The critical coupling of a finite-range well in four dimensions

(a) A particle in four dimensions has H = p² − λv, with ħ = 1, v = 1 + 3r for r < 1 and v = 0 beyond. Enclose the coupling λ₁ above which it has a negative level with angular momentum ℓ = 1.
(b) As in (a), with v = 1 + 3r³ in place of 1 + 3r.
(c) As in (a), with v = 1 + 3r⁴ in place of 1 + 3r.

Bounds are rounded outwards (lower ones down, upper ones up), and β is rounded up. Gaps and percentages come from the rounded numbers as printed.

(a) Writing ψ = rYf(r), with Y a spherical harmonic, makes f a radial function in 6 dimensions, with ∇²f = f″ + 5f′/r and weight r⁵. At zero energy f ∝ 1/r⁴ outside, so f′(1) = −4f(1). Let G invert f ↦ −∇²f; here Grⁿ = ((n + 6)/4 − rⁿ⁺²)/((n + 2)(n + 6)). Then 1/λ₁ is the top eigenvalue of the positive Birman–Schwinger operator K = Gv. The trace of K is (Gv)(0) = 1/8 + 1/4 = 3/8, so λ₁ ≥ 8/3 > 2.66.

For f > 0 and g = Kf, −∇²g = vf, so Barta's inequality and the Rayleigh quotient of g give inf f/g ≤ λ₁ ≤ ∫vfg/∫vg². Integrals use ∫rⁿ = 1/(n + 6) with the weight.

With f = 1, vf = 1 + 3r and g = (1/168)h, where h = 63 − 14r² − 24r³.
  (63 − 14r² − 24r³)(f/g − 8/3) = 112r²/3 + 64r³ ≥ 0
  ∫vfh = 21/2 + 27 − 7/4 − 22/3 − 36/5 = 1273/60
  ∫vh² = 1323/2 + 1701 − 441/2 − 924 − 4438/5 + 1260/11 + 216 + 1728/13 = 567616/715
So λ₁ ≥ 8/3 > 2.66 and λ₁ ≤ 168·(1273/60)/(567616/715) < 4.49.

By the trace, K's other eigenvalues are at most 3/8 − 40544/182039 ≤ 0.16 = β. This f has ∫vf² = 1/6 + 3/7 = 25/42, and Temple's inequality for K gives λ₁ ≥ (∫vfg − β∫vf²)/(∫vg² − β∫vfg) = (1273/10080 − 0.16·(25/42))/(181/6435 − 0.16·(1273/10080)) > 3.92.

So 3.92 ≤ λ₁ ≤ 4.49, a gap of 13% of λ₁ itself. Numerically (uncertified) λ₁ ≈ 4.431. On the same scale the lower bounds 2.66, 2.66 and 3.92 miss it by 40%, 40% and 12%, and the upper by 1.3%.

(b) The trace of K is (Gv)(0) = 1/8 + 3/20 = 11/40, so λ₁ ≥ 40/11 > 3.636.

With f = 1, vf = 1 + 3r³ and g = (1/120)h, where h = 33 − 10r² − 8r⁵.
  (33 − 10r² − 8r⁵)(f/g − 29/8) = 3/8 + 145r²/4 + 29r⁵ ≥ 0
  ∫vfh = 11/2 − 5/4 + 11 − 38/11 − 12/7 = 3105/308
  ∫vh² = 363/2 − 165/2 + 363 + 10 − 228 + 460/13 − 792/7 + 34 + 192/19 = 363690/1729
So λ₁ ≥ 29/8 = 3.625 and λ₁ ≤ 120·(3105/308)/(363690/1729) = 28405/4939 < 5.752.

By the trace, K's other eigenvalues are at most 11/40 − 4939/28405 ≤ 0.11 = β. This f has ∫vf² = 1/6 + 1/3 = 1/2, and Temple's inequality for K gives λ₁ ≥ (∫vfg − β∫vf²)/(∫vg² − β∫vfg) = (207/2464 − 0.11·(1/2))/(4041/276640 − 0.11·(207/2464)) > 5.405.

So 5.405 ≤ λ₁ ≤ 5.752, a gap of 6.1% of λ₁ itself. Numerically (uncertified) λ₁ ≈ 5.7074. On the same scale the lower bounds 3.636, 3.625 and 5.405 miss it by 36%, 36% and 5.3%, and the upper by 0.78%.

(c) The trace of K is (Gv)(0) = 1/8 + 1/8 = 1/4, so λ₁ ≥ 4.

With f = 1, vf = 1 + 3r⁴ and g = (1/60)h, where h = 15 − 5r² − 3r⁶.
  (15 − 5r² − 3r⁶)(f/g − 4) = 20r² + 12r⁶ ≥ 0
  ∫vfh = 5/2 − 5/8 + 9/2 − 3/2 − 9/16 = 69/16
  ∫vh² = 75/2 − 75/4 + 70 − 45 + 15/2 − 135/8 + 11/2 + 27/22 = 3617/88
So λ₁ ≥ 4 and λ₁ ≤ 60·(69/16)/(3617/88) = 22770/3617 < 6.296.

By the trace, K's other eigenvalues are at most 1/4 − 3617/22770 ≤ 0.092 = β. This f has ∫vf² = 1/6 + 3/10 = 7/15, and Temple's inequality for K gives λ₁ ≥ (∫vfg − β∫vf²)/(∫vg² − β∫vfg) = (23/320 − 0.092·(7/15))/(3617/316800 − 0.092·(23/320)) > 6.023.

So 6.023 ≤ λ₁ ≤ 6.296, a gap of 4.4% of λ₁ itself. Numerically (uncertified) λ₁ ≈ 6.2537. On the same scale the lower bounds 4.000, 4.000 and 6.023 miss it by 36%, 36% and 3.7%, and the upper by 0.68%.